Searching for the best lower bound from a fixed number of operators: 10 electrons in 7 orbitals of V(SH)₄⁺ with its V–S2, V–S4, V–S6 and V–S8 bonds stretched to 3.70 Å

V(SH)₄⁺, tetrahedral at the metal, with its V–S2, V–S4, V–S6 and V–S8 bonds stretched from 2.26 to 3.70 Å. We keep 10 electrons in 7 localized RHF/def2-SVP orbitals, and freeze the other 80. Filled in the mean field: 1 = s(S2), 2 = s(S4), 3 = p(S2), 4 = p(S4), 5 = px(S2) + px(S4). Empty: 6 = px(S2) − px(S4), 7 = s(V).

Let a_p and b_p remove an up and a down electron from orbital p, and E_pq = a_p†a_q + b_p†b_q. Then H = Σ h_pq E_pq + ½ Σ (pq|rs) (E_pq E_rs − δ_qr E_ps) is defined by these rounded integrals, with h_pq = h_qp and (pq|rs) = (qp|rs) = (rs|pq). Any others are set to zero. That can drop small repulsion integrals, apart from their mean field, which we add to h. With that and the rounding, this H is only a model of the active space. Energies are in millihartree.
h11 = −3121, h22 = −3121, h33 = −2656, h44 = −2656, h55 = −2640, h66 = −2620, h77 = −1592, h13 = 19, h14 = −1, h17 = 65, h23 = 1, h24 = −19, h27 = 65, h34 = 2, h37 = −103, h47 = 103
(11|11) = 556, (11|22) = 84, (11|33) = 456, (11|44) = 88, (11|55) = 271, (11|66) = 269, (11|77) = 149, (22|22) = 556, (22|33) = 88, (22|44) = 456, (22|55) = 271, (22|66) = 269, (22|77) = 149, (33|33) = 458, (33|44) = 92, (33|55) = 248, (33|66) = 247, (33|77) = 152, (44|44) = 458, (44|55) = 248, (44|66) = 247, (44|77) = 152, (55|55) = 273, (55|66) = 270, (55|77) = 142, (66|66) = 269, (66|77) = 153, (77|77) = 235
(13|13) = 90, (15|15) = 44, (16|16) = 44, (17|17) = 3, (24|24) = 90, (25|25) = 44, (26|26) = 44, (27|27) = 3, (35|35) = 13, (36|36) = 12, (37|37) = 8, (45|45) = 13, (46|46) = 12, (47|47) = 8, (56|56) = 179
(11|13) = 4, (11|17) = −21, (11|24) = 7, (11|37) = 38, (11|47) = 5, (11|56) = 182, (22|13) = −7, (22|24) = −4, (22|27) = −21, (22|37) = −5, (22|47) = −38, (22|56) = −182, (33|13) = 5, (33|17) = −13, (33|24) = 7, (33|37) = 36, (33|47) = 6, (33|56) = 156, (44|13) = −7, (44|24) = −5, (44|27) = −13, (44|37) = −6, (44|47) = −36, (44|56) = −156, (55|17) = −7, (55|27) = −7, (55|37) = 13, (55|47) = −13, (66|17) = −7, (66|27) = −7, (66|37) = 12, (66|47) = −12, (77|13) = −18, (77|24) = 18, (77|37) = −12, (77|47) = 12
(13|17) = 11, (13|37) = 4, (13|56) = 6, (15|16) = 44, (15|67) = −2, (16|36) = 2, (16|67) = −2, (17|37) = −2, (17|56) = −7, (24|27) = −11, (24|47) = 4, (24|56) = 6, (25|26) = −44, (25|67) = 2, (26|46) = −2, (26|67) = −2, (27|47) = 2, (27|56) = 7, (35|36) = 12, (35|57) = 2, (35|67) = 2, (36|57) = 2, (36|67) = 2, (37|56) = 18, (45|46) = −12, (45|57) = −2, (45|67) = 2, (46|57) = 2, (46|67) = −2, (47|56) = 18

E₀ is the lowest energy of this finite-basis H for 10 electrons with total spin 0. ⟨H⟩ is linear in the moments γ_pq = ⟨E_pq⟩ and Γ(pq|rs) = ⟨E_pq E_rs⟩ − δ_qr γ_ps, the spin-free one- and two-electron reduced density matrices (RDMs). As H is real, we can take the state to be real, with γ_pq = γ_qp and Γ(pq|rs) = Γ(rs|pq) = Γ(qp|sr). Minimizing ⟨H⟩ over all values of the moments that meet a chosen set of necessary conditions is a semidefinite program, and gives a lower bound (the variational 2-RDM method, or bootstrap).

Our operators are the excitations E_pq, the triplet excitations M_pq = √6 b_p†a_q, the singlet pairs S_pq = b_q a_p + b_p a_q, the triplet pairs T_pq = √6 a_q a_p, the hole pairs S† and T†, and c_p = √2 a_p and c†. The square roots only clear fractions. Averaging a state over all directions of its spin leaves γ and Γ unchanged, so we always do so, for trial states too. Then γ and Γ determine the averages of our operators' products. Normal ordering gives
⟨S_pq†S_rs⟩ = Γ(pr|qs) + Γ(ps|qr)
⟨T_pq†T_rs⟩ = Γ(pr|qs) − Γ(ps|qr)
For holes, add 2δ_pq w_rs + 2δ_rs w_pq − δ_ps w_rq − δ_rq w_ps to each Γ(pq|rs), where w = δ − γ.

The N-representability conditions that we impose are:
- Sum rules, two for the number of electrons and one for the total spin: Σ γ_pp = 10, Σ_r Γ(pq|rr) = 9γ_pq and Σ_r Γ(pr|rq) = −3γ_pq.
- Box bounds: 0 ≤ γ_pp ≤ 2, 0 ≤ Γ(pp|qq) ≤ 4, and any other γ is within ±1 and Γ within ±2.
- ⟨A†A⟩ ≥ 0 for each single operator A above.
- The square O†O has ⟨O†O⟩ ≥ 0 for every real combination O of the operators in a chosen basis, so that their moment matrix ⟨A†B⟩ is positive semidefinite. It has a block for each type of operator, and the constant 1 counts as type E. Complete blocks give the P (S, T), Q (S†, T†) and G (E, M) conditions.

This H is small enough to diagonalize, so we do that first. To make a trial state, we take the main kets of the exact lowest state, and optimize and round their amplitudes. This trial state, which we don't normalize, gives an upper bound. In its kets, pq creates the singlet pair a_p†b_q† + a_q†b_p†, and pp creates a_p†b_p†.
ψ = 10|11 22 33 44 55⟩ − 10|11 22 33 44 66⟩
Its energy is U ≈ −17638.000. The orbitals hold 2.00, 2.00, 2.00, 2.00, 1.00, 1.00 and 0.00 electrons. By the gap we mean U minus the lower bound, and by a gain or loss a rise or fall of the lower bound. We also solve with complete blocks beforehand, and use that bound and E₀ to judge our progress and decide when to stop.

We start with these operators in the basis:
Complete blocks: E, M
The bound is then −17678.4.

We may add 14 operators, and want the smallest gap. We first choose them greedily. At each step we look for single operators or small groups that would rule out the current minimizer, and shortlist them, mainly by cheap estimates that use ψ. We try each candidate by solving again, and keep the one that raises the bound most per operator. Those that we show or work through are picked afterwards: the winner, and a sample that favours large gains and violations. Choices are made before rounding, and ties or very near ties are broken arbitrarily. Gains, losses and computed bounds follow from the rounded gaps, so a very small gain or loss shows as zero. Moments, matrix entries, weights and other diagnostics are each rounded from unrounded values, so they can disagree in the last digits, or show as zero when small. Numbers are computed in floating point unless they are called proved. Proved bounds are rounded outwards, and the windows between them come from the printed numbers. By the minimizer we mean the optimal moments, taken near their analytic centre if they aren't unique.

The dual solution is a certificate: it writes ⟨H⟩ as the bound plus nonnegative terms, such as weighted squares. A term's slack is its value in ψ, so the slacks add up to the gap and show where the bound, or ψ, falls short. In a tight certificate, an operator's square can therefore have a large weight only if the operator nearly annihilates ψ. A certificate's split into squares isn't unique, so squares that we quote in different places can come from different splits. If a square averages to −v at the minimizer, forcing it up to zero should raise the bound by about kv²/2, where k is its stiffness. A new operator often gains more than that, since it allows other squares too. One extra solve gives the stiffness of every square: 1/k = gᵀ(∇²Φ)⁻¹g, where g is the gradient of that average with respect to the independent moments, and Φ = −μ Σ log det is the interior-point solver's barrier, summed over the blocks and scalar inequalities, at the central path's point with μ = gap/200.

Step 1. The gap is 40.4. We try 13 candidates, and show 9.
Slack in each block or other part of the certificate, leaving out any that rounds to zero: E 29.9, M 10.5.
Terms with most slack, taking at most one from each block: the square of E35 − E45 + 0.96 E36 + 0.96 E46 + … with weight 4.0 has 9; the square of M16 − M26 + 0.93 M15 + 0.93 M25 + … with weight 7.1 has 4.3.
(a) The minimizer has Γ(33|33) = 1.29 (2.00 in ψ), γ11 = 1.98, γ33 = 1.643, Γ(11|11) = 1.98 and Γ(13|13) = −0.09. For O = S33† + 0.9 S11†,
⟨O†O⟩ = [4 − 4γ33 + 2Γ(33|33)] + 0.81[4 − 4γ11 + 2Γ(11|11)] + 3.6Γ(13|13) = 0.01 + 0.03 − 0.32 = −0.28, against 0 in ψ.
Adding S11† and S33† would give the enlarged matrix the lowest eigenvalue −0.16, whose eigenvector's square has stiffness 320, which suggests a gain of 4.1. They gain 5.0.
(b) The minimizer has γ55 = 1.39 (1.00 in ψ) and γ66 = 1.36 (1.00 in ψ). For A = T15† and B = T16†,
⟨A†A⟩ = 6 − 3γ11 − 3γ55 + Γ(11|55) − Γ(15|51) = 0
⟨A†B⟩ = −3γ56 + Γ(11|56) − Γ(15|61) = −0.037, ⟨B†B⟩ = 6 − 3γ11 − 3γ66 + Γ(11|66) − Γ(16|61) = 0
So O = A + B has ⟨O†O⟩ = −0.074, against 0 in ψ.
Adding T15† and T16† would give eigenvalue −0.037 and stiffness 1200, so we expect 0.8. They gain 0.3.
(c) The minimizer has γ55 = 1.39 (1.00 in ψ), γ66 = 1.36 (1.00 in ψ), Γ(55|55) = 0.89, Γ(56|56) = −0.47 and Γ(66|66) = 0.84. For O = S55† + S66†,
⟨O†O⟩ = [4 − 4γ55 + 2Γ(55|55)] + [4 − 4γ66 + 2Γ(66|66)] + 4Γ(56|56) = 0.22 + 0.24 − 1.88 = −1.42, against 0 in ψ.
Adding S55† and S66† would give eigenvalue −0.71 and stiffness 11, so we expect 2.8. They gain 0.4.
Gains from other candidates: S22† and S44† → 5.0; S33† and S44† → 0.0; S33†, S44† and S66† → 0.9; S33†, S55† and S66† → 1.6; S33† and S56† → 1.1; S44†, S55† and S66† → 1.6.
We keep S11† and S33†. Since S11† puts an electron into the nearly full s(S2), it nearly annihilates ψ, and its square averages to about 0 there. The new certificate has S11† in the square of S33† + 0.83 S11†, with weight 26, and its cross terms with S11† supply 87 of the coefficient 90 of Γ(13|13) in ⟨H⟩.

Step 2. The gap is 35.4. We try 22 candidates, and show 9.
The minimizer has Γ(44|44) = 1.28 (2.00 in ψ), Γ(33|33) = 1.50 (2.00 in ψ), γ55 = 1.34 (1.00 in ψ), γ33 = 1.75, γ44 = 1.64, Γ(34|34) = −0.21, Γ(35|35) = −0.24, Γ(45|45) = −0.25 and Γ(55|55) = 0.90. For O = S33† + S44† + 0.8 S55†,
⟨O†O⟩ = [4 − 4γ33 + 2Γ(33|33)] + [4 − 4γ44 + 2Γ(44|44)] + 0.64[4 − 4γ55 + 2Γ(55|55)] + 4Γ(34|34) + 3.2Γ(35|35) + 3.2Γ(45|45) = 0.00 + 0.00 + 0.28 − 0.84 − 0.77 − 0.80 = −2.13, against 1.3 in ψ.
Adding S44† and S55† would give eigenvalue −0.80 and stiffness 2.2, so we expect 0.7. They gain 1.5, and separately they gain 0.0 and 1.0.
Other candidates:
add | lowest eigenvector of the enlarged matrix | eigenvalue −v | eigenvector's square in ψ | k | kv²/2 | gain
S44† | 0.7 S44† + 0.7 S33† − 0.08 S11† | −0.42 | 0 | 1.7 | 0.1 | 0.0
S44†, S55†, S66† | 0.5 S55† + 0.5 S66† + 0.5 S44† + 0.5 S33† + … | −1.5 | <0.01 | 2.9 | 3.3 | 3.3
S44†, S66† | 0.6 S44† + 0.6 S33† + 0.5 S66† + 0.04 S11† | −0.78 | 0.45 | 2.1 | 0.6 | 1.3
S55† | 0.8 S33† + 0.5 S55† + 0.2 S11† | −0.32 | 0.59 | 8.5 | 0.4 | 1.0
S55†, S66† | 0.6 S55† + 0.6 S66† + 0.5 S33† + 0.1 S11† | −1.1 | <0.01 | 4.8 | 2.9 | 2.9
S56† | 0.8 S33† + 0.6 S56† + 0.3 S11† | −0.27 | 0 | 14 | 0.5 | 2.0
S66† | 0.8 S33† + 0.5 S66† + 0.2 S11† | −0.30 | 0.54 | 7.4 | 0.3 | 0.8
T25†, T26† | 0.7 T25† − 0.7 T26† | −0.039 | 0 | 1200 | 0.9 | 0.3
We keep S56†, which puts a singlet pair into px(S2) + px(S4) and px(S2) − px(S4). The new certificate has S56† in the square of S11† + 0.42 S56† + 0.27 S33†, with weight 40, and its cross terms with S56† supply 18 of the coefficient 24 of Γ(35|36) in ⟨H⟩.

Step 3. The gap is 33.4. We try 21 candidates, and show 8.
(a) The minimizer has Γ(36|36) = −0.34 (0.00 in ψ; coefficient 12 in ⟨H⟩, counting every term with this moment), Γ(33|33) = 1.46 (2.00 in ψ), Γ(35|35) = −0.33 (0.00 in ψ; coefficient 13 in ⟨H⟩), γ33 = 1.73, γ55 = 1.36, γ66 = 1.31, Γ(55|55) = 1.23, Γ(56|56) = −0.62 and Γ(66|66) = 1.21. For O = S33† + 0.8 S55† + 0.8 S66†,
⟨O†O⟩ = [4 − 4γ33 + 2Γ(33|33)] + 0.64[4 − 4γ55 + 2Γ(55|55)] + 0.64[4 − 4γ66 + 2Γ(66|66)] + 3.2Γ(35|35) + 3.2Γ(36|36) + 2.56Γ(56|56) = 0.00 + 0.65 + 0.76 − 1.06 − 1.09 − 1.59 = −2.33, against 0 in ψ.
Adding S55† and S66† would give eigenvalue −1.1 and stiffness 18, so we expect 11. They gain 6.9, and separately they gain 2.4 and 2.3.
(b) The minimizer has Γ(44|44) = 1.26 (2.00 in ψ), γ44 = 1.63, Γ(34|34) = −0.04 and Γ(46|46) = −0.32. For O = S33† + S44† + 0.7 S66†,
⟨O†O⟩ = [4 − 4γ33 + 2Γ(33|33)] + [4 − 4γ44 + 2Γ(44|44)] + 0.49[4 − 4γ66 + 2Γ(66|66)] + 4Γ(34|34) + 2.8Γ(36|36) + 2.8Γ(46|46) = 0.00 + 0.00 + 0.58 − 0.16 − 0.95 − 0.90 = −1.43, against 1.0 in ψ.
Adding S44† and S66† would give eigenvalue −0.59 and stiffness 2.7, so we expect 0.5. They gain 2.4, and separately they gain 0.1 and 2.3.
(c) The minimizer has γ55 = 1.36 (1.00 in ψ) and γ66 = 1.31 (1.00 in ψ). For A = T25† and B = T26†,
⟨A†A⟩ = 6 − 3γ22 − 3γ55 + Γ(22|55) − Γ(25|52) = 0
⟨A†B⟩ = −3γ56 + Γ(22|56) − Γ(25|62) = 0.037, ⟨B†B⟩ = 6 − 3γ22 − 3γ66 + Γ(22|66) − Γ(26|62) = 0
So O = A − B has ⟨O†O⟩ = −0.074, against 0 in ψ.
Adding T25† and T26† would give eigenvalue −0.037 and stiffness 1200, so we expect 0.8. They gain 0.2.
Gains from other candidates: S13† → 0.0; S44† and S55† → 2.7; S44†, S55† and S66† → 7.0; S55† → 2.4; S66† → 2.3.
We keep S55† and S66†. To see why S55† and S66† go together, note that S55†|11 22 33 44 66⟩ = S66†|11 22 33 44 55⟩. These kets have amplitudes −10 and 10 in ψ, so they cancel in S55† + S66†. Its square averages to 0 in ψ, against 2.0 for S55† alone. The new certificate has S55† in the square of S11† + 0.36 S33† + 0.32 S55† + 0.3 S66† + …, with weight 35, and its cross terms with S55† supply all of the coefficient 44 of Γ(15|15) in ⟨H⟩.

Step 4. The gap is 26.53. We try 19 candidates, and show 8.
Terms with most slack: the square of E45 − 0.99 E46 + 0.71 E54 − 0.67 E64 + … with weight 8.1 has 9; the square of M26 − 0.9 M25 + 0.26 M52 − 0.24 M62 + … with weight 12 has 4.3.
The minimizer has γ55 = 1.52 (1.00 in ψ) and γ66 = 1.48 (1.00 in ψ). For A = T45†, B = T46† and C = T36†,
⟨A†A⟩ = 6 − 3γ44 − 3γ55 + Γ(44|55) − Γ(45|54) = 0.00
⟨A†B⟩ = −3γ56 + Γ(44|56) − Γ(45|64) = −0.51, ⟨B†B⟩ = 6 − 3γ44 − 3γ66 + Γ(44|66) − Γ(46|64) = 0.00
⟨A†C⟩ = Γ(34|65) − Γ(35|64) = 0.24, ⟨B†C⟩ = −3γ34 + Γ(34|66) − Γ(36|64) = 0.07, ⟨C†C⟩ = 6 − 3γ33 − 3γ66 + Γ(33|66) − Γ(36|63) = 0
So O = A + 0.9B − 0.5C has ⟨O†O⟩ = −1.2, against 0 in ψ.
Adding T36†, T45† and T46† would give eigenvalue −0.59 and stiffness 12, so we expect 2.1. They gain 6.49.
Other candidates:
add | eigenvector | −v | in ψ | k | kv²/2 | gain
S13† | 0.7 S13† − 0.4 S56† + 0.4 S55† + 0.4 S66† + … | −0.014 | 0.0001 | 150 | 0.01 | 0.02
S22† | 0.7 S22† + 0.4 S55† − 0.4 S56† + 0.4 S66† + … | −0.24 | 0.001 | 33 | 1.0 | 6.92
S24† | 0.7 S24† − 0.4 S55† − 0.4 S56† − 0.4 S66† + … | −0.059 | <0.0001 | 30 | 0.05 | 0.04
S44† | 0.7 S44† + 0.4 S55† + 0.4 S66† + 0.3 S33† + … | −0.32 | 0.002 | 3.1 | 0.16 | 0.09
S45†, S46† | 0.7 S46† − 0.7 S45† | −0.45 | 0 | 97 | 10 | 5.28
T35†, T36† | 0.7 T35† − 0.7 T36† | −0.47 | 0 | 140 | 15 | 5.87
T45†, T46† | 0.7 T45† + 0.7 T46† | −0.51 | 0 | 97 | 13 | 6.49
We keep S22†, which puts a singlet pair into s(S4). Since S22† puts an electron into the nearly full s(S4), it nearly annihilates ψ, and its square averages to about 0 there. The new certificate has S22† in the square of S22† − 0.8 S56† + 0.4 S55† + 0.4 S66† + …, with weight 25, and its cross terms with S22† supply −82 of the coefficient −88 of Γ(25|26) in ⟨H⟩.

In tables, O combines the new operators, and perhaps some already in the basis, so that its square has a negative average at the minimizer.

Steps 5 and 6, showing only what we keep:
step | gap | add | O | ⟨O†O⟩ | in ψ | gain
5 | 19.61 | S44† | S44† + 0.7 S55† + 0.7 S66† | −0.78 | 0 | 4.21
6 | 15.40 | S35†, S36† | S35† + S36† | −1.0 | 0 | 14.15

With 9 operators added, the bound is −17639.247 and the gap is 1.247. We stop here, because the gap is already small enough. From now on we allow only 9 operators, instead of 14.

Later choices can make earlier ones redundant, so we next try swaps. We take out each of the added operators in turn, try up to 20 likely others in its place, and list the best of them. For up to seven rounds we make the best swap, unless it gains very little. After the first round, a table may show only the best swap and a random sample of the others.

Swap 1. The gap is 1.247.
take out | gap without it | put in | gap then
S11† | 10.85 | S37† | 10.67
S22† | 11.35 | S77† | 11.10
S33† | 13.43 | S47† | 13.36
S35† | 15.40 | S37† | 15.27
S36† | 15.40 | S37† | 15.27
S44† | 12.65 | S77† | 12.58
S55† | 16.37 | S37† | 15.94
S56† | 25.46 | S47† | 25.23
S66† | 15.98 | S37† | 15.57
These swaps would gain very little, if anything, so we stop.

A greedy search favours the blocks that it has already opened. So for each block that lacks more than 7 operators at the start, we also try filling it first, and using the others only once it stops gaining. In both stages we undo any last steps that gain little per operator. These are the operators picked, with the gap after each:
Block S first: we find no operator or small group in it that is worth adding.
Block S† first: we end with the same operators as the greedy search.
Block T first: we find no operator or small group in it that is worth adding.
Block T† first: we find no operator or small group in it that is worth adding.
We also try a beam search, with a tighter shortlist. It extends each basis by only its most promising candidates, and keeps the best four such bases of each size, counting those with equal gaps as one. It ends with the same operators as the greedy search.

We can also work downwards, by completing blocks and then repeatedly dropping the new operators that the certificate needs least, until few enough are left:
blocks completed | new operators | gap with them all | left after pruning | gap
S† | 28 | 0.894 | S11†, S22†, S35†, S44†, S45†, S46†, S55†, S56†, S66† | 12.65
all | 112 | 0.787 | S11†, S22†, S35†, S44†, S45†, S46†, S55†, S56†, S66† | 12.65
We also try completing block S, block T or block T†, but even that doesn't beat the greedy choice, so we don't prune them.

The greedy choice is still the best that we kept, with a gap of 1.247.

Completing every block, which gives all of P, Q and G, would leave a gap of 0.787. Adding the T1 and T2 conditions as well, ⟨O†O + OO†⟩ ≥ 0 for every cubic O, would leave 0.599.

The sum-of-squares certificate for the conditions that we chose, rounded to rational numbers and verified in exact arithmetic, proves E₀ ≥ −17639.247. These are some of its main squares:
weight | operator | slack
69 | E13 + 0.44 E37 − 0.18 E77 − 0.32 + … | 0.04
60 | S22† − 0.37 S56† + 0.29 S44† + 0.19 S55† + … | 0.01
36 | S33† + 0.56 S11† + 0.16 S56† + 0.09 S55† + … | 0.004
24 | S11† + 0.75 S56† + 0.38 S55† + 0.37 S66† + … | 0.01
10 | E47 − 0.42 E23 − 0.25 E56 − 0.32 + … | 0.03
3.1 | S56† − 0.57 S55† − 0.55 S66† + 0.06 S44† | 0.004
Note that S66†|11 22 33 44 55⟩ = S55†|11 22 33 44 66⟩. These kets have amplitudes 10 and −10 in ψ, so they cancel in S66† + S55†. Its square averages to 0 in ψ, against 2.0 for S66† alone.

With the trial state, we have proved −17639.247 ≤ E₀ ≤ −17638.000, a window of 1.247. Our earlier diagonalization gave E₀ ≈ −17638.580, so the lower bound is off by 0.667 and the upper by 0.580.